Electrons at fillings 2/9, 2/5 and 3/5 of the n = 1 Landau level, in a square quantum well

Spin-polarized electrons on the infinite plane are confined to the n = 1 Landau level, with ν particles per flux quantum. Lengths are in magnetic lengths ℓ, and energies in e²/ℓ. The heights z and z′ are averaged over the lowest subband of a well of width 8, with density ∝ sin²(πz/8). The pair potential is v(r) = ⟨1/√(r² + (z − z′)²)⟩, with transform v̂(k) = (2π/k)⟨exp(−k|z − z′|)⟩. The level's form factor is F = 1 − (1/2)x, with x = k². We bound ε, the least interaction energy per particle less the uniform mean field, in this projected model.

Bounds are rounded outwards: lower ones and their terms down, and upper ones (the trial states' energies) up. Gaps and percentages come from the printed numbers.

The guiding centres Rⱼ have a structure factor s = ⟨|Σⱼ exp(ik·Rⱼ)|²⟩/N ≥ 0, averaged over angles and without the mean density's peak. Write x = k² and [f] = ∫s f exp(−x/2) dx. A particle has on average aₘ = 2ν − 2(−1)ᵐ + [Lₘ] ≥ 0 partners of relative angular momentum m, with Laguerre's Lₘ(x). The statistics make aₘ = 0 for even m. Pairs of holes can't be negative in number either, so aₘ ≥ 8 − 4/ν for odd m. With U = (1 − (1/2)x)² v̂/(4π), ε = ε₀ + [U]/2, where ε₀ = −½∫U exp(−x/2) dx = −0.22579, rounded down. Since s ≥ 0, any W ≤ U has [W] ≤ [U]. A certificate is a W whose moment the constraints bound from below. Interval arithmetic proves each inequality for all x > 0.

Those are the pair constraints. For three-fermion operators O, ⟨O†O + OO†⟩ ≥ 0 gives matrix conditions on the same unknowns. T2 is for a pair with odd m and a hole with angular momentum j about it, up to some m + j. Its diagonal is aₘ/4 + [ψ] ≥ 1, where ψ = 2(i!/(i + l)!) xˡ Lᵢ⁽ˡ⁾(x)² exp(−x/2), i = min(m, j) and l = |m − j|. T1 is for three particles, up to some total angular momentum, and starts with 3a₁ + a₃ ≥ 16 − 16/(3ν).

ν = 2/9.
W = 0.0496L₀ + 0.0217L₁ + 0.0273L₂ + 0.0109L₃ + 0.0037L₄ + 0.001L₅ = 0.1142 − 0.1288x + 0.0922x²/2 − 0.0357x³/6 + 0.0087x⁴/24 − 0.001x⁵/120 ≤ U

x | 0.5 | 1 | 1.7 | 4 | 6 | 10 | 14.3
U | 0.1645 | 0.0403 | 0.0023 | 0.0448 | 0.1211 | 0.2942 | 0.4891
W | 0.0606 | 0.0259 | 0.0021 | 0.0401 | 0.1208 | 0.2779 | 0.4756

So [W] = 0.094 − 0.2284ν + 0.0217a₁ + 0.0109a₃ + 0.001a₅, and ε ≥ −0.22579 + 0.02162 = −0.20417.

ν = 2/5. Use T2 for m = 1 and j = 2, with ψ = x(2 − x)² exp(−x/2). The optimum with pair constraints alone violates it, with a₁/4 + [ψ] = 0.714.
W = 0.0136L₀ + 0.003275L₁ + 0.0101L₂ + 0.0012L₃ + 0.0107ψ = 0.028175 − 0.027075x + 0.0137x²/2 − 0.0012x³/6 + 0.0107ψ ≤ U

x | 0.5 | 1 | 1.9 | 4 | 6.9 | 10 | 13.9
U | 0.1645 | 0.0403 | 0.0002 | 0.0448 | 0.1586 | 0.2942 | 0.4708
W | 0.0257 | 0.0142 | 0.0002 | 0.0398 | 0.1581 | 0.2886 | 0.4584

So [W] ≥ 0.02714 + 0.001a₃ + 0.0107(a₁/4 + [ψ] − 1) + 0.0002(3a₁ + a₃ − 8/3), and ε ≥ −0.22579 + 0.01357 = −0.21222.

ν = 3/5. Use T2 for m = 1 and j = 2, with ψ = x(2 − x)² exp(−x/2). The optimum with pair constraints alone violates it, with a₁/4 + [ψ] = 0.809.
W = 0.0136L₀ + 0.003275L₁ + 0.0101L₂ + 0.0012L₃ + 0.0107ψ = 0.028175 − 0.027075x + 0.0137x²/2 − 0.0012x³/6 + 0.0107ψ ≤ U

x | 0.5 | 1 | 1.9 | 4 | 6.9 | 10 | 13.9
U | 0.1645 | 0.0403 | 0.0002 | 0.0448 | 0.1586 | 0.2942 | 0.4708
W | 0.0257 | 0.0142 | 0.0002 | 0.0398 | 0.1581 | 0.2886 | 0.4584

So [W] ≥ 0.01809 + 0.001(a₃ − 4/3) + 0.0107(a₁/4 + [ψ] − 1) + 0.0002(3a₁ + a₃ − 64/9), and ε ≥ −0.22579 + 0.00904 = −0.21675.

Upper bounds come from Hartree–Fock states. Uniform occupation gives νε₀, and each density wave adds its direct energy less its exchange.

State | ν = 2/9 | ν = 2/5 | ν = 3/5
uniform occupation | −0.0501 | −0.0903 | −0.1354
stripes | −0.1705 (period 5.6) | −0.1898 (period 5.2) | −0.2018 (period 5.2)
triangular Wigner crystal | −0.1902 | −0.1943 | −0.2048 (of holes)
triangular crystal of 2-particle bubbles | −0.1706 | −0.1962 | −0.2060 (of holes)
triangular crystal of 3-particle bubbles | – | −0.1884 | −0.2008 (of holes)

Optimized lower bounds follow, first from the pair constraints up to a given m, and last with one group of them left out.

Constraints | ν = 2/9 | ν = 2/5 | ν = 3/5 | Time
s ≥ 0 alone | −0.2258 | −0.2258 | −0.2258 | –
m ≤ 1 | −0.2258 | −0.2258 | −0.2258 | 0.04 s
m ≤ 3 | −0.2072 | −0.2135 | −0.2176 | 0.04 s
m ≤ 5 | −0.2040 | −0.2134 | −0.2175 | 0.05 s
m ≤ 7 | −0.2038 | −0.2132 | −0.2174 | 0.04 s
m ≤ 11 | −0.2037 | −0.2132 | −0.2174 | 0.09 s
m ≤ 15 | −0.2035 | −0.2132 | −0.2174 | 0.1 s
m ≤ 19 | −0.2034 | −0.2132 | −0.2174 | 0.1 s
pairs and T1 to 15 | −0.2034 | −0.2124 | −0.2169 | 0.2 s
pairs and T2 to 4 | −0.2034 | −0.2121 | −0.2166 | 0.1 s
pairs and T2 to 10 | −0.2030 | −0.2098 | −0.2151 | 0.4 s
pairs and T1 to 15 and T2 to 16 | −0.2016 | −0.2081 | −0.2140 | 1.1 s
m ≤ 19 without the statistics' zeros | −0.2036 | −0.2133 | −0.2174 | –
m ≤ 19 without aₘ ≥ 0 | −0.2112 | −0.2146 | −0.2174 | –
m ≤ 19 without hole pairs | – | – | −0.2183 | –

With gaps relative to the best trial state's gain over uniform occupation:
At ν = 2/9, −0.2016 ≤ ε ≤ −0.1902 (8.1%); T1 and T2 close 14% of the gap that pairs leave.
At ν = 2/5, −0.2081 ≤ ε ≤ −0.1962 (11%); T1 and T2 close 30% of the gap that pairs leave.
At ν = 3/5, −0.2140 ≤ ε ≤ −0.2060 (11%); T1 and T2 close 30% of the gap that pairs leave.

The first amplitudes at the relaxations' optima are uncertified, and 0 means under 0.0005.

m | 1 | 3 | 5 | 7
pseudopotential Vₘ | 0.319 | 0.255 | 0.207 | 0.179
ν = 2/9: aₘ with pair constraints | 0 | 0 | 0 | 3.39
with T1 and T2 | 0 | 0 | 1.18 | 0.83
in the best trial state | 0.03 | 0.31 | 1.03 | 1.64
ν = 2/5: aₘ with pair constraints | 0.66 | 0 | 4.92 | 2.26
with T1 and T2 | 0.84 | 0.70 | 2.74 | 1.48
in the best trial state | 1.14 | 0.86 | 1.67 | 2.07
ν = 3/5: aₘ with pair constraints | 1.77 | 1.33 | 4.61 | 2.84
with T1 and T2 | 1.89 | 1.80 | 3.16 | 2.32
in the best trial state | 2.09 | 1.91 | 2.45 | 2.71